Error bounds on the kinetic energy of OF

OF has a bond of 1.35 Å, with z pointing from O to F. Ĥ is the Coulomb Hamiltonian of 9 electrons (8 more are frozen) in 8 orbitals: 1π⁴ 5σ² 2π³ of Hartree–Fock (ROHF) in cc-pVTZ, and the 3 virtual combinations with the largest summed exchange integrals with them. Its rounded integrals define a finite-basis problem, not the continuum one. Energies are in mEh, with totals counted from E(ROHF) = −174.186 Eh. The spin-averaged Fock levels are 1π −773/−735, 5σ −728 (53% on F), 2π −560/−284, 6σ 936 (58% on O) and 1δ 5849. Percentages are uncertified weights of orbitals on atoms and, below, of vectors in excitations i → a of the ROHF determinant (only the largest are listed).

ψ is the lowest of 588 ²B₂ states (in C₂v), and A is the kinetic energy, ½Σp² over the 9 active electrons (in Eh). Operators are projected on these states. Enclose ⟨A⟩ in ψ from the means E, a and standard deviations σ, Δ of Ĥ, A in trial states φ: configuration interaction truncated by excitation rank. A sharp floor under the second level may be used. Bounds are rounded outwards. Widths are taken from the printed bounds; other table entries, intermediate steps and diagnostics use unrounded values.

As an exception, ratios quoted in the text come from the printed numbers. Bounds on sin θ are rounded up, and the worst-case cos θ down.

The one-electron matrix of A has the rounded eigenvalues 2.5, 2.57, 2.72, 3.46, 3.47, 6.61, 9.1 (×2). Filling the unrounded ones from either end with 5 up spins and 4 down spins gives A₋ = 25.9 ≤ A ≤ A₊ = 60.1. Shell by shell, ROHF gives 4×3.002 (1π) + 2×2.903 (5σ) + 3×3.034 (2π) ≈ 26.9. The determinant's Δ² = 2×0.828² (5σ → 6σ) + 0.430² (1π → 2π) + … ≈ 1.25², and its σ² = 511² is 47% 1π² → 1δ², 20% 5σ² → 6σ² and 20% 1π 2π → 1δ². The second ²B₂ level (90% 1π → 2π), rounded down, is β = 300. A verified Cholesky factorization of Ĥ − β plus a rank-one term proves that only ψ lies below it (this step needs the whole matrix, and is not timed below).

Write ψ = φ cos θ + χ sin θ, with χ ⊥ φ. Any admixture of levels above β adds to the spread of φ's energy, so (Temple, Eckart) tan θ ≤ σ/(β − E), which for CISD is 63.13/(300 + 46.3): at worst, sin θ = 0.1794 and cos θ = 0.9837. If B ⪰ 0 has mean b in φ, Cauchy–Schwarz gives ⟨B⟩ ≥ ⟨ψ|B|φ⟩²/b ≥ (b cos θ − Δ sin θ)²/b for a positive bracket (Weinhold). Here a = 26.97 and Δ = 1.381. For B = A − 25.9 the bracket is 1.07×0.9837 − 1.381×0.1794 = 0.80, so ⟨A⟩ ≥ 25.9 + 0.80²/1.07 ≈ 26. For B = 60.1 − A the bracket is 33.13×0.9837 − 1.381×0.1794 = 32.34, so ⟨A⟩ ≤ 60.1 − 32.34²/33.13 ≈ 28.6.

The same steps for each trial state, with the milliseconds taken to find it, give:
φ | dimension | ms | E | σ | a | Δ | sin θ ≤ | lower | upper
ROHF | 1 | <0.1 | 0.0 | 511 | 26.91 | 1.25 | 0.863 | A₋ | 52.7
CIS | 6 | 0.2 | −0.1 | 511 | 26.91 | 1.25 | 0.863 | A₋ | 52.7
CISD | 78 | 0.7 | −46.3 | 63.1 | 26.97 | 1.38 | 0.180 | 26.5 | 28.6
CISDT | 246 | 4 | −46.5 | 55.2 | 26.98 | 1.39 | 0.158 | 26.5 | 28.3
CISDTQ | 460 | 14 | −46.7 | 2.60 | 26.978 | 1.39 | 0.00752 | 26.957 | 27.001
CISDTQ5 | 568 | 26 | −46.7 | 1.47 | 26.978 | 1.39 | 0.00426 | 26.966 | 26.991
CISDTQ56 | 587 | 31 | −46.7 | 0.00255 | 26.977908 | 1.39 | 7.37×10⁻⁶ | 26.977887 | 26.977929

The ROHF value, 26.9144966, is first excluded by CISDTQ, and CISDTQ56 proves that correlation in this space raises ⟨A⟩ by 0.063390 to 0.063433 Eh. The width at CISDTQ56 is 0.066% of 0.0634, the distance from ROHF's 26.9145 to the uncertified true 26.9779.

Diagonalization (uncertified) gives E₀ = −46.70 and ⟨A⟩ = 26.9779077, and locates the slack. For some of the trial states, the table compares the bound on sin θ that an exact E₀ would allow with the true value, and then shows what the error χ is made of and how much it changes ⟨A⟩:
φ | E − E₀ | Eckart's √((E − E₀)/(β − E₀)) | true sin θ | χ | cosine of χ and (A − a)φ | linear term, sin 2θ ⟨χ, Aφ⟩ | ⟨A⟩ − a
CISD | 0.39 | 0.034 | 0.0085 | 74% triples | 0.17 | 0.0039 | 0.0046
CISDT | 0.21 | 0.025 | 0.0039 | 96% quadruples | 0.083 | 0.00089 | 0.0011
CISDTQ | 0.00039 | 0.0011 | 0.00016 | 86% 5-fold excitations | 0.029 | 1.3×10⁻⁵ | 1.3×10⁻⁵
CISDTQ5 | 8.3×10⁻⁵ | 0.00049 | 5.6×10⁻⁵ | 99.9% 6-fold excitations | 0.0043 | 6.8×10⁻⁷ | 7.8×10⁻⁷

At CISDT, the bound on sin θ is 41 times the truth: it allows for an error only 347 above E₀, while the root-mean-square excitation is 14300. For CISDT, (A − a)φ is 64% singles and χ mainly quadruples, and taking the two as parallel overstates the linear term 12-fold.

With CISDTQ56's sin θ ≤ 7.37×10⁻⁶, other observables are bounded too:
observable | range | ROHF | a | Δ | lower | upper
quadrupole moment Θ_zz, ½Σq(3z² − r²) over all charges q, about the centre of nuclear charge (in ea₀²) | [−2.62, 4.03] | 0.0374 | 0.082991 | 0.458 | 0.082984 | 0.082999
dipole moment μ_z, Σqz over all charges q, about the centre of nuclear charge (in D) | [−26.3, 12.2] | −0.4606 | −0.31395 | 3.64 | −0.31401 | −0.31389

Varying O–F, with new orbitals, CISDTQ56 gives:
O–F | β − E | σ | sin θ ≤ | range | a | Δ | lower | upper
1.20 Å | 426 | 0.00181 | 4.26×10⁻⁶ | [26.5, 60.6] | 27.277072 | 1.09 | 27.277062 | 27.277081
1.35 Å | 347 | 0.00255 | 7.37×10⁻⁶ | [25.9, 60.1] | 26.977908 | 1.39 | 26.977887 | 26.977929
1.60 Å | 257 | 0.00310 | 1.21×10⁻⁵ | [25.3, 59.3] | 26.623016 | 1.66 | 26.622975 | 26.623057
1.80 Å | 211 | 0.00289 | 1.37×10⁻⁵ | [25, 58.9] | 26.481797 | 1.79 | 26.481747 | 26.481846
2.20 Å | 157 | 0.00190 | 1.21×10⁻⁵ | [24.8, 58.4] | 26.442110 | 1.92 | 26.442063 | 26.442157

So ⟨A⟩ falls at each step from 1.20 Å to 2.20 Å.